A Delsarte–Yudin test of the axes through an eigenspace embedding of the Higman–Sims graph as a ground state of 1/(r² + 2) on ℝP⁷⁶

N = 100 undirected axes in ℝ⁷⁷ act as classical particles. Two at an angle θ have the distance r = sin θ. The energy E sums 1/(r² + 2) over all 4950 pairs, and E₀ is its minimum. The candidate is the axes through the vertices of the Higman–Sims graph, which is distance-regular with intersection array {22, 21; 1, 6}, projected on the eigenspace 2 of its adjacency matrix and normalized.

Bounds are rounded outwards (lower ones down, upper ones up). Unlike other decimals, differences from a bound (also as percentages) use its printed value.

A vertex has 22, 77 others at graph distances 1, 2. The eigenvalue equation for the inner products t_i at distance i reads 22t₁ = 2, 1 + 21t₂ = 2t₁, so they are 1/11, −3/77. Their squares sum to 100/77 over all vertices, which confirms the dimension 100/(100/77) = 77. For axes these inner products are squared.

With t = cos²θ, a pair has f(t) = 1/(3 − t). The zonal polynomials of ℝP⁷⁶ are P₁ = (77t − 1)/76, P₂ = (2133t² − 158t + 1)/1976, P₃ = (38097t³ − 6723t² + 243t − 1)/31616, … Decimals are calculated from unrounded values, and then rounded.
t | partners n | f | P₁ | P₂ | P₃
9/5929 | 77 | 5929/17778 | −17/1463 | 0.00038718 | −2.0448×10⁻⁵
1/121 | 22 | 121/362 | −1/209 | −293/3616327 | 1.8047×10⁻⁵
So E/N = ½ Σ n f = 16.51662571. The candidate's structure factors S_k = 1 + Σ n P_k are S₁ = 0, S₂ = 1.0280, S₃ = 0.99882, so it's a 1-design. Any configuration's S_k are sums of squares, and for h = Σ c_k P_k,
2E/N = 100c₀ − h(1) + Σ n (f − h) + Σ_(k≥1) c_k S_k.
A bound needs h ≤ f and c₁, c₂, … ≥ 0.

Interpolating f at its own 9/5929, 9/5929, 1/121, 1/121 gives Newton coefficients 5929/17778, 0.1112236382, 0.03717696193, 0.01242655357, and h = 0.3347949787 + 0.1124580249 P₁ + 0.03634196416 P₂ + 0.01031256839 P₃. It proves E₀/N ≥ 16.49279, and misses the candidate by (c₂S₂ + c₃S₃)/2 ≈ 0.0238.

With S₁ = 0 the 99 partners have the mean t = 23/7623, so Jensen's inequality suggests a tangent nearby. At t = 1/331, f = 331/992 and f′ = 109561/984064, so the tangent is h = 0.3347789068 + 0.1098893262 P₁. The slack f − h = (109561/984064)(t − 1/331)²/(3 − t) is nonnegative on [0, 1). Hence E₀/N ≥ (100c₀ − h(1))/2 ≈ (100 × 0.3347789068 − 218791/492032)/2, and
16.5166112 ≤ E₀/N ≤ 16.5166258.

These bounds differ by 1.46×10⁻⁵, which is 0.026% of the 0.0557 saved over random positions. Of the slack, 22.3% comes from t = 9/5929 and 77.7% from t = 1/121.